A ±J spin glass on the square-kagome lattice, repeating every 24 sites

The infinite square-kagome lattice has sites (−1,−1), (1,−1), (−1,1), (1,1) of type A and (3,0), (0,3) of type B, repeated with periods (6,0) and (0,6), with metric R² = x² + y². Spins σ = ±1 have H = −Σ J σσ′, with bonds on the pairs at R² = 4 and those at 5. The couplings have periods (12,0) and (0,12). A cell's sites are a (−1,−1), b (1,−1), c (5,−1), d (7,−1), e (3,0), f (9,0), g (−1,1), h (1,1), i (5,1), j (7,1), k (0,3), l (6,3), m (−1,5), n (1,5), o (5,5), p (7,5), q (3,6), r (9,6), s (−1,7), t (1,7), u (5,7), v (7,7), w (0,9), x (6,9). Two letters name a bond, which may cross into the next cell. Unless listed, J = 1.

Sample 1: J = −1 on ab, aw, bh, cd, ce, ci, dj, dx, eh, mn, mr, pr, rs, uv, vx.
Sample 2: J = −1 on af, bh, ce, df, fg, gh, ij, il, kn, lo, nt, ou, rv.
Sample 3: J = −1 on aw, be, gh, gk, ij, km, lo, ms, oq, ux, vx.
Sample 4: J = −1 on dj, dx, gk, jl, nt, qu, rv, tw, vx.

Bound each sample's ground-state energy per cell, E₀, over all configurations of the infinite lattice.

Per cell, E = −S + 2W, where S is the sum of the strengths |J|, and W is that sum over the broken (positive) terms. A loop with a negative product of J is frustrated: it must break a bond. If such loops are weighted so that those through each term add to at most its strength, their total weight is at most W. Those tried here repeat no letter, and loops must close in the infinite lattice.

Sample 1 has S = 48. Its shortest candidates have 3 terms (dfj, kmn, prv), and the best weights give W ≥ 3. Breaking df, km, pr in every cell would pay for these, but gives cdji no break. Allowing up to 4, 5, 6, 7, 8 terms (6, 15, 24, 27, 29 candidates) gives 3, 3, 3, 3, 5.
The certificate puts weight 1 on dfj, prv, mnts, becxuqtw, ehknqoli. So E₀ ≥ −48 + 2·5 = −38.
Setting σ = +1 only on b, c, r, v, and reversing all spins with each step of (0,12), breaks be, dj, eh, mn, pv, so W = 5 and E₀ = −38. The shortest loops proved 60% of W. A ground state can break terms with spare strength only at zero density, and here these are ab, af, ag, aw, bh, cd, ci, dx, fg, gh, gk, ij, jl, km, lp, mr, op, ou, rs, sw, uv, vx.

Sample 2 has S = 48. Its shortest candidates have 3 terms (beh, cei, dfj, ghk, kmn, lop, nqt, oqu, prv), and the best weights give W ≥ 9.
The certificate puts weight 1 on beh, cei, dfj, ghk, kmn, lop, nqt, oqu, prv. So E₀ ≥ −48 + 2·9 = −30.
Setting σ = +1 only on e, f, h, j, l, n breaks be, dj, ei, hk, lp, mn, nq, ou, rv, so W = 9 and E₀ = −30. Strength is spare on ab, af, ag, aw, bw, cd, cx, dx, fg, ij, il, jl, mr, ms, rs, st, sw, tw, uv, ux, vx.

Sample 3 has S = 48. Its shortest candidates have 3 terms (abw, beh, ijl, kmn, lop, mrs, oqu), and the best weights give W ≥ 7.
The certificate puts weight 1 on abw, beh, ijl, kmn, lop, mrs, oqu. So E₀ ≥ −48 + 2·7 = −34.
Setting σ = +1 only on a, c, d, e, f, g, i, j, l, m, x breaks ab, eh, ij, lp, mn, mr, oq, so W = 7 and E₀ = −34.

Sample 4 has S = 48. Its shortest candidates have 3 terms (cdx, dfj, ghk, ijl, nqt, oqu, prv, stw, uvx), and the best weights give W ≥ 9.
The certificate puts weight 1 on cdx, dfj, ghk, ijl, nqt, oqu, prv, stw, uvx. So E₀ ≥ −48 + 2·9 = −30.
Setting σ = +1 on the whole cell breaks dj, dx, gk, jl, nt, qu, rv, tw, vx, so W = 9 and E₀ = −30. Strength is spare on ab, af, ag, aw, be, bh, bw, ce, ci, eh, ei, fg, km, kn, lo, lp, mn, mr, ms, op, rs.

All this took 0.3 s, with the cell's loops already listed.